Ground-space overlaps and the gap of a 5-state chain with a matrix-product ground state

On an infinite chain with the states |0⟩, |1⟩, |2⟩, |3⟩, |4⟩, Ω has amplitudes ⋯A(s₁)A(s₂)⋯, where
A(0) = [[0,0,1], [0,0,0], [−1,0,0]]
A(1) = [[2,0,0], [0,0,−1], [0,0,−1]]
A(2) = [[0,1,1], [0,0,0], [−1,0,0]]
A(3) = [[0,1,−1], [0,0,0], [−2,0,0]]
A(4) = [[0,1,0], [2,0,0], [−1,0,0]]
In H = Σhᵢ, each h projects 2 adjacent sites on the kernel of their density matrix in Ω. Bound the bulk gap Δ.

All bounds are rounded outwards (lower ones down, upper ones up). Percentages come from the printed bounds.

The entries of A(s₁)A(s₂) give the 2-site states that occur in Ω:
(1,1): −|00⟩ − |02⟩ − 2|03⟩ − |04⟩ + 4|11⟩ − |20⟩ − |22⟩ − 2|23⟩ + |24⟩ + |30⟩ + |32⟩ + 2|33⟩ + 3|34⟩ + 2|44⟩
(1,2): 2|12⟩ + 2|13⟩ + 2|14⟩
(1,3): −|01⟩ + 2|10⟩ + 2|12⟩ − 2|13⟩ − 2|21⟩ − |41⟩
(2,1): |10⟩ + |12⟩ + 2|13⟩ + |14⟩ + 4|41⟩
(2,2): 2|42⟩ + 2|43⟩ + 2|44⟩
(2,3): |11⟩ + 2|40⟩ + 2|42⟩ − 2|43⟩
(3,1): −2|01⟩ + |10⟩ + |12⟩ + 2|13⟩ + |14⟩ − 2|21⟩ − 4|31⟩ − 2|41⟩
(3,2): −|02⟩ − |03⟩ − |04⟩ − |22⟩ − |23⟩ − |24⟩ − 2|32⟩ − 2|33⟩ − 2|34⟩ − |42⟩ − |43⟩ − |44⟩
(3,3): −|00⟩ − |02⟩ + |03⟩ + |11⟩ − |20⟩ − |22⟩ + |23⟩ − 2|30⟩ − 2|32⟩ + 2|33⟩ − |40⟩ − |42⟩ + |43⟩
They span 9 of 25 dimensions. Products of length 2 span all 3×3 matrices and 3 sites have exactly 9 zero-energy states. So on any longer stretch those differ only by their end indices, and Ω is the infinite chain's only one.

Lower bounds. Let εₘ be the least nonzero level of m consecutive terms with open ends. Terms more than 1 apart commute, so their products are ≥ 0, and ‖h‖ ≤ 1. Squaring the block and adding its translates, as Knabe did, then gives Δ ≥ (mεₘ − 1)/(m − 1), which no length below makes positive. A semidefinite program also looks for a γ for which H² − γH splits into positive m-term pieces and positive distant products, so Δ ≥ γ.
m | largest matrix | εₘ ≥ | unknowns in the program | γ | seconds
2 | 76 | 0.0815 | 88 | fails (≈ −0.44) | 0.1
3 | 353 | 0.0651 | – | not run | 0.1

The transfer map E(X) = ΣA(s)XA(s)ᵀ is [[4,3,0,0,3], [4,0,0,0,1], [−2,0,0,0,1], [−2,0,0,0,1], [7,0,0,0,1]] on X₁₁,X₂₂,X₂₃,X₃₂,X₃₃ and [[0,−2,2,0], [0,−2,−4,0], [2,0,0,−2], [−4,0,0,−2]] on X₁₂,X₁₃,X₂₁,X₃₁. From x²(x² + 4x + 12)(x² − 12)(x³ − 5x² − 29x − 9) = 0 its top eigenvalue is λ = 8.525, with left eigenvector L = diag(1, 0.3519, 0.4454) and right R = [[1,0,0], [0,0.5783,−0.1255], [0,−0.1255,0.9302]]. The next in modulus is 3.46, so the correlation length is 1.11.

Inner products of n-site ground states are entries of Eⁿ, here block by block:
E²: [[49,12,0,0,18], [23,12,0,0,13], [−1,−6,0,0,−5], [−1,−6,0,0,−5], [35,21,0,0,22]]; [[4,4,8,−4], [−8,4,8,8], [8,−4,4,4], [8,8,−8,4]]
E³: [[370,147,0,0,177], [231,69,0,0,94], [−63,−3,0,0,−14], [−63,−3,0,0,−14], [378,105,0,0,148]]; [[32,−16,−8,−8], [−16,8,−32,−32], [−8,−8,32,−16], [−32,−32,−16,8]]
They fix δ = ‖G_XY G_YZ − G_XYZ‖, where G projects on the zero-energy states of adjacent stretches X, Y, Z. Following Fannes, Nachtergaele and Werner, cover the chain by blocks XY of m terms, s = |X| = |Z| sites apart. Each is at least εₘ(1 − G), and those projectors add up to an operator with gap at least 1 − 2δ. Averaging over the s placements gives Δ ≥ (s/m)εₘ(1 − 2δ):
2+1+2 sites: δ ≤ 0.911, no bound
2+2+2 sites: δ ≤ 0.403, Δ ≥ (2/3)·0.0651·0.194 ≥ 0.00841
Nachtergaele's martingale method instead sorts an excitation by the leftmost site Z at which it leaves the ground space. If YZ has n sites and m terms, X is infinite and δ√n < 1, then Δ ≥ εₘ(1 − δ√n)²/m:
∞+2+1 sites: δ ≤ 0.466, δ√3 ≤ 0.808, Δ ≥ 0.0815·0.192²/2 ≥ 0.00150
∞+3+1 sites: δ ≤ 0.175, δ√4 ≤ 0.35, Δ ≥ 0.0651·0.65²/3 ≥ 0.00916

One site has density matrix [[0.100,0,0.091,−0.012,0.023], [0,0.344,0,0,0], [0.091,0,0.123,0.039,0.065], [−0.012,0,0.039,0.257,0.116], [0.023,0,0.065,0.116,0.176]]. A single mode Σₓe^(ikx)(Oₓ − ⟨O⟩)Ω is orthogonal to Ω, so Δ is at most its energy f/S, where f and S are the Fourier sums over all x of ⟨O₀†HOₓ⟩ and of the connected Cₓ = ⟨O₀†Oₓ⟩. Cₓ and S come from unrounded values. The 9 best distinct bounds from the |s⟩⟨t|, with k the best multiple of π/2 or π/3 for each O:
O | ⟨O⟩ | C₀, C₁, C₂ | f | k | S | Δ ≤
|1⟩⟨0| | 0 | 0.0997, −0.0234, 0.00714 | 0.0715 − 0.0271 cos k | π | 0.177 | 0.558
|1⟩⟨1| | 0.344 | 0.226, 0.0242, −0.00907 | 0.2239 + 0.1020 cos k | 2π/3 | 0.2177 | 0.795
|1⟩⟨2| | 0 | 0.123, −0.0349, 0.00963 | 0.1233 − 0.04056 cos k | π | 0.2287 | 0.717
|1⟩⟨3| | 0 | 0.257, −0.0303, 0.00336 | 0.20475 − 0.034538 cos k | 2π/3 | 0.31628 | 0.702
|1⟩⟨4| | 0 | 0.176, 0.00653, 0.0146 | 0.13033 + 0.0050982 cos k | 0 | 0.24398 | 0.556
|3⟩⟨0| | −0.0120 | 0.0996, −0.0251, 0.0109 | 0.07777 − 0.03140 cos k | π | 0.1833 | 0.596
|3⟩⟨1| | 0 | 0.344, −0.0303, 0.00336 | 0.237 + 0.00441 cos k | 2π/3 | 0.403 | 0.583
|4⟩⟨1| | 0 | 0.344, 0.00653, 0.0146 | 0.2516 + 0.01348 cos k | 0 | 0.4115 | 0.645
|4⟩⟨4| | 0.176 | 0.145, 0.0121, 0.00423 | 0.132 + 0.0335 cos k | π | 0.136 | 0.725
Optimizing a plane wave of one tensor that replaces the A's on 1, 2, 3 sites (36, 180, 900 parameters, 7 s) gives Δ ≤ 0.0654, 0.0635, 0.0633 at k = π.

So 0.00916 ≤ Δ ≤ 0.0633, a width of 86% of the upper bound. Overlapping blocks reach 13% of the upper bound, and the martingale method 14%.